Delsarte–Yudin and Cohn–Woo three-point bounds for 53 particles on the sphere S¹⁵ with the Riesz repulsion 1/r⁸

N = 53 classical particles lie on the unit sphere in ℝ¹⁶, and r is the chord between two. The energy E sums 1/r⁸ over all 1378 pairs, and E₀ is its minimum.

Bounds are rounded outwards (lower ones down, upper ones up). The percentages that pairs and triples leave or close come from the printed bounds.

With t = x·y = 1 − r²/2, a pair has f(t) = 1/(2 − 2t)⁴. The zonal polynomials of S¹⁵ are P₁ = t, P₂ = (16t² − 1)/15, P₃ = (6t³ − t)/5, P₄ = (120t⁴ − 36t² + 1)/85, … By the addition theorem, each structure factor S_k = 1 + (2/53) Σ_pairs P_k(t) is a sum of squares. For h = Σ c_k P_k,
E = 1404.5 c₀ − 26.5 h(1) + Σ_pairs (f − h) + 26.5 Σ_(k≥1) c_k S_k,
so E₀ ≥ 1404.5 c₀ − 26.5 h(1) if h ≤ f and c₁, c₂, … ≥ 0.

Where should h touch f? The uniform moments are ⟨t^j⟩ = 0, 1/16, 0, 1/96, … If S₁ to S_m vanished, a particle's 52 partners would have Σ t^j = 53⟨t^j⟩ − 1 = −1, 37/16, −1, −43/96, … up to j = m. Rule m, the Gauss or Radau quadrature for these sums, puts w partners at each root t of a polynomial. As f's derivatives are nonnegative, its Hermite interpolant there is an h ≤ f. Each has c_k ≥ 0, and proves E₀ ≥ 26.5 Σ w f. The last column is the rule's own 1 + Σ w P_(m+1)(t), which no real configuration can make negative. All entries are calculated from the unrounded t and w.
m | polynomial | t (w) | f(t) | lower bound | S_(m+1)
1 | 52t + 1 | −0.019 (52) | 0.05791 | 79.8 | −2.4
2 | (t + 1)(272t − 7) | −1 (2.28), 0.026 (49.72) | 0.003906, 0.06937 | 91.6 | −1.5
3 | 192t² + 80t − 7 | −0.491 (8.6), 0.074 (43.4) | 0.01265, 0.08510 | 100.75 | 1.3
At m = 4, the rule has a root outside (−1, 1). Rule 3 has S₅ = 1.3, S₆ = 0.85, S₇ = 0.94, S₈ = 1.0, S₉ = 1.0, and nothing negative up to k = 16, so by duality those degrees add nothing.

For an explicit h of degree 3, round the nodes to −0.5, −0.5, 0.1, 0.1 (doubled where h is tangent). Calculated unrounded and shown to 5 decimals, f's divided differences are
order 0: 0.01235, 0.01235, 0.09526, 0.09526
order 1: 0.03292, 0.13819, 0.42338
order 2: 0.17545, 0.47531
order 3: 0.49977
h = 0.01235 + 0.03292(t + 0.5) + 0.17545(t + 0.5)² + 0.49977(t + 0.5)²(t − 0.1)
= 0.06017 + 0.28334t + 0.62524t² + 0.49977t³
= 0.09925 + 0.36663 P₁ + 0.58617 P₂ + 0.41648 P₃.
Here f − h = (t + 0.5)²(t − 0.1)² f⁽⁴⁾(ξ)/24 ≥ 0, h(1) = 1.46853 and E₀ ≥ 100.4.

Could real particles follow rule 3? Call its shells A, B. The polynomials ℓ_a = Σ ℓ_ak P_k that are 1 on shell a and 0 on the others are 0.1314 − 1.7693 P₁, 0.8686 + 1.7693 P₁. Sums of their products would be uniform averages, so a pair in shell c, at t, would carry 53 Σ ℓ_ak ℓ_bk P_k(t)/n_k − ℓ_a(1)δ_bc − ℓ_b(1)δ_ac triangles with the other sides a and b, where n_k = 1, 16 counts harmonics. The table uses the unrounded t and ℓ.
ab on c | Gram determinant | count
AA on A | 0.04 | −0.9
AB on A | 0.548 | 8.502
BB on A | 0.743 | 34.896
AA on B | 0.548 | 1.685
AB on B | 0.743 | 6.917
BB on B | 0.984 | 35.481
The count is negative for AA on A. About one particle, each of its B partners would see others at azimuthal cosines −0.499 (×6.917), 0.069 (×35.481), so (from the unrounded values) their structure factors on S¹⁴ would start 0, 0, 0.18, 1.33, 1.27, 0.85.

For three distinct particles x, y, z let u = x·y, v = x·z, p = y·z − uv and q = (1 − u²)(1 − v²). The zonal polynomials of the azimuths about x become Q₀ = 1, Q₁ = p, Q₂ = (15p² − q)/14, Q₃ = (17p³ − 3pq)/14, Q₄ = (323p⁴ − 102p²q + 3q²)/224, Q₅ = (399p⁵ − 190p³q + 15pq²)/224, … Averaged over triples, M_k[i, j] = 51⟨u^i v^j Q_k⟩ + ⟨u^(i+j) (1 − u²)^k⟩ is positive semidefinite, by the same addition theorem, and the Gram determinant requires q ≥ p². A semidefinite program adds this up to total degree D, and interval arithmetic verifies its bound.
D | moments | nearest shells t (w) with w > 0.06, uncertified | lower bound | seconds
6 | 22 | −0.49 (8.5), −0.01 (4.4), 0.08 (39.1) | 101.08 | 0.09
8 | 40 | −0.64 (2.2), −0.38 (7.7), 0.08 (41.7), 0.35 (0.4) | 102.84 | 0.3
10 | 66 | −0.77 (0.3), −0.48 (6.8), −0.15 (7), 0.09 (37.2), 0.26 (0.6) | 103.41 | 0.6
12 | 101 | −0.48 (7.5), −0.32 (1.2), 0.003 (19.4), 0.13 (23.9) | 103.53 | 3.0
14 | 146 | −0.54 (1.6), −0.46 (6.6), −0.09 (3.3), 0.03 (20.5), 0.13 (20) | no gain | 11
16 | 203 | …, −0.49 (7.7), −0.26 (0.5), 0.0007 (21.5), 0.13 (22.1), 0.23 (0.1) | 103.54 | 30

The best of 1000 numerical descents has, numerically, 27 kinds of site, with t from −0.674 to 0.176. Its verified energy gives 103.54 ≤ E₀ ≤ 104.61. Pairs alone leave 3.7% of the upper bound. Triples close 8.5% of that at D = 6, 54.1% at D = 8, 68.9% at D = 10, 72.0% at D = 12, 72.0% at D = 14 and 72.3% at D = 16, leaving 1.0%.

At D = 8 the gain over pairs (uncertified) falls to 34% without M₀, 22% without M₁ and 70% without M₂. It stays above 95% without any one of q ≥ p², M₃ and M₄. At D = 16, S₁ to S₅ are 0, 0.0078, 0.096, 1.4, 1.2 in the relaxed optimum (where 0 means under 10⁻⁴) and 1.4×10⁻⁵, 0.0069, 0.25, 1.2, 1.3 in the trial. On the trial, the certificate's slack comes from penalized triangles (73%), M₀ (11%), M₁ (8%), M₂ (8%) and smaller terms (under 1%). No pair's slack can exceed the gap, so interval bounds on it show that a ground state has every r ≥ 0.68.